Squares of differential operators for a quartic dispersion

(a) On the line, with p = −i d/dx, let H = p⁴ + 4px²p − 3p² + x⁴ + (1/2)x². Enclose E₀, the infimum of ⟨H⟩.
(b) As in (a), with H = p⁴ + 4px²p − 3p² + 4x⁴ + (1/2)x².
(c) As in (a), with H = p⁴ + 4px²p − 3p² + 6x⁴ + (1/2)x².

Bounds are rounded outwards (lower ones down, upper ones up). Gaps and percentages come from the rounded numbers as printed.

(a) H is real, so take ψ real. Products are reduced by parts: ∫fψψ′ = −½∫f′ψ², ∫fψ′ψ″ = −½∫f′ψ′² and ∫fψψ″ = ∫(½f″ψ² − fψ′²).

The squares
  ‖ψ″ − x²ψ + (7/4)ψ‖² = ⟨p⁴ + 2px²p − (7/2)p² + x⁴ − (7/2)x² + 17/16⟩
  2‖xψ′‖² = ⟨2px²p⟩
  (1/2)‖ψ′ + (11/4)xψ‖² = ⟨(1/2)p² + (121/32)x² − 11/8⟩
  (7/32)‖xψ‖² = ⟨(7/32)x²⟩
add up to ⟨H − 5/16⟩, so E₀ ≥ 5/16 > 0.312.

Mixing xψ′ into the squares does better:
  ‖ψ″ + x²ψ + (39/16)xψ′ + (25/16)ψ‖² = ⟨p⁴ + (1009/256)px²p − (89/16)p² + x⁴ − (67/16)x² + 81/128⟩
  (15/256)‖xψ′ + (1/15)ψ‖² = ⟨(15/256)px²p − 7/1920⟩
  (41/16)‖ψ′ + (55/41)xψ‖² = ⟨(41/16)p² + (3025/656)x² − 55/16⟩
  (25/328)‖xψ‖² = ⟨(25/328)x²⟩
These add up to ⟨H − 337/120⟩, so E₀ ≥ 337/120 > 2.808.

The state e^(−3x²/4) has ⟨p⁴⟩ = 27/16, ⟨px²p⟩ = 3/4, ⟨p²⟩ = 3/4, ⟨x⁴⟩ = 1/3 and ⟨x²⟩ = 1/3, so E₀ ≤ 27/16 + 3 − 9/4 + 1/3 + 1/6 = 47/16 < 2.938.

So 2.808 ≤ E₀ ≤ 2.938, a gap of 4.1% of the height above the least value of H's Weyl symbol (3.14). Numerically (uncertified) E₀ ≈ 2.8929. On the same scale the lower bounds 0.312 and 2.808 miss it by 82% and 2.7%, and the upper by 1.4%.

(b) The squares
  ‖ψ″ − 2x²ψ + (19/10)ψ‖² = ⟨p⁴ + 4px²p − (19/5)p² + 4x⁴ − (38/5)x² − 39/100⟩
  (4/5)‖ψ′ + (25/8)xψ‖² = ⟨(4/5)p² + (125/16)x² − 5/2⟩
  (23/80)‖xψ‖² = ⟨(23/80)x²⟩
add up to ⟨H − 289/100⟩, so E₀ ≥ 289/100 = 2.89.

Mixing xψ′ into the squares does better:
  ‖ψ″ + 2x²ψ + (113/40)xψ′ + (7/4)ψ‖² = ⟨p⁴ + (6369/1600)px²p − (253/40)p² + 4x⁴ − (199/20)x² + 339/160⟩
  (31/1600)‖xψ′ − (30/31)ψ‖² = ⟨(31/1600)px²p + 183/4960⟩
  (133/40)‖ψ′ + (235/133)xψ‖² = ⟨(133/40)p² + (11045/1064)x² − 47/8⟩
  (369/5320)‖xψ‖² = ⟨(369/5320)x²⟩
These add up to ⟨H − 1153/310⟩, so E₀ ≥ 1153/310 > 3.719.

The state e^(−5x²/6) has ⟨p⁴⟩ = 25/12, ⟨px²p⟩ = 3/4, ⟨p²⟩ = 5/6, ⟨x⁴⟩ = 27/100 and ⟨x²⟩ = 3/10, so E₀ ≤ 25/12 + 3 − 5/2 + 27/25 + 3/20 = 286/75 < 3.814.

So 3.719 ≤ E₀ ≤ 3.814, a gap of 2.4% of the height above the least value of H's Weyl symbol (4.04). Numerically (uncertified) E₀ ≈ 3.7917. On the same scale the lower bounds 2.890 and 3.719 miss it by 22% and 1.8%, and the upper by 0.55%.

(c) The squares
  ‖ψ″ − 2x²ψ + 2ψ‖² = ⟨p⁴ + 4px²p − 4p² + 4x⁴ − 8x²⟩
  2‖x²ψ − (1/4)ψ‖² = ⟨2x⁴ − x² + 1/8⟩
  ‖ψ′ + 3xψ‖² = ⟨p² + 9x² − 3⟩
  (1/2)‖xψ‖² = ⟨(1/2)x²⟩
add up to ⟨H − 23/8⟩, so E₀ ≥ 23/8 = 2.875.

Mixing xψ′ into the squares does better:
  ‖ψ″ + (61/25)x²ψ + (74/25)xψ′ + (46/25)ψ‖² = ⟨p⁴ + (2426/625)px²p − (166/25)p² + (3721/625)x⁴ − (1586/125)x² + 1762/625⟩
  (29/625)‖x²ψ + (36/29)xψ′ − (6/29)ψ‖² = ⟨(1296/18125)px²p + (29/625)x⁴ − (24/125)x² + 252/18125⟩
  (34/725)‖xψ′ + (2/17)ψ‖² = ⟨(34/725)px²p − 12/2465⟩
  (91/25)‖ψ′ + (174/91)xψ‖² = ⟨(91/25)p² + (30276/2275)x² − 174/25⟩
  (327/4550)‖xψ‖² = ⟨(327/4550)x²⟩
These add up to ⟨H − 1756/425⟩, so E₀ ≥ 1756/425 > 4.131.

The state e^(−x²) has ⟨p⁴⟩ = 3, ⟨px²p⟩ = 3/4, ⟨p²⟩ = 1, ⟨x⁴⟩ = 3/16 and ⟨x²⟩ = 1/4, so E₀ ≤ 3 + 3 − 3 + 9/8 + 1/8 = 17/4 = 4.25.

So 4.131 ≤ E₀ ≤ 4.250, a gap of 2.7% of the height above the least value of H's Weyl symbol (4.47). Numerically (uncertified) E₀ ≈ 4.2207. On the same scale the lower bounds 2.875 and 4.131 miss it by 30% and 2.0%, and the upper by 0.66%.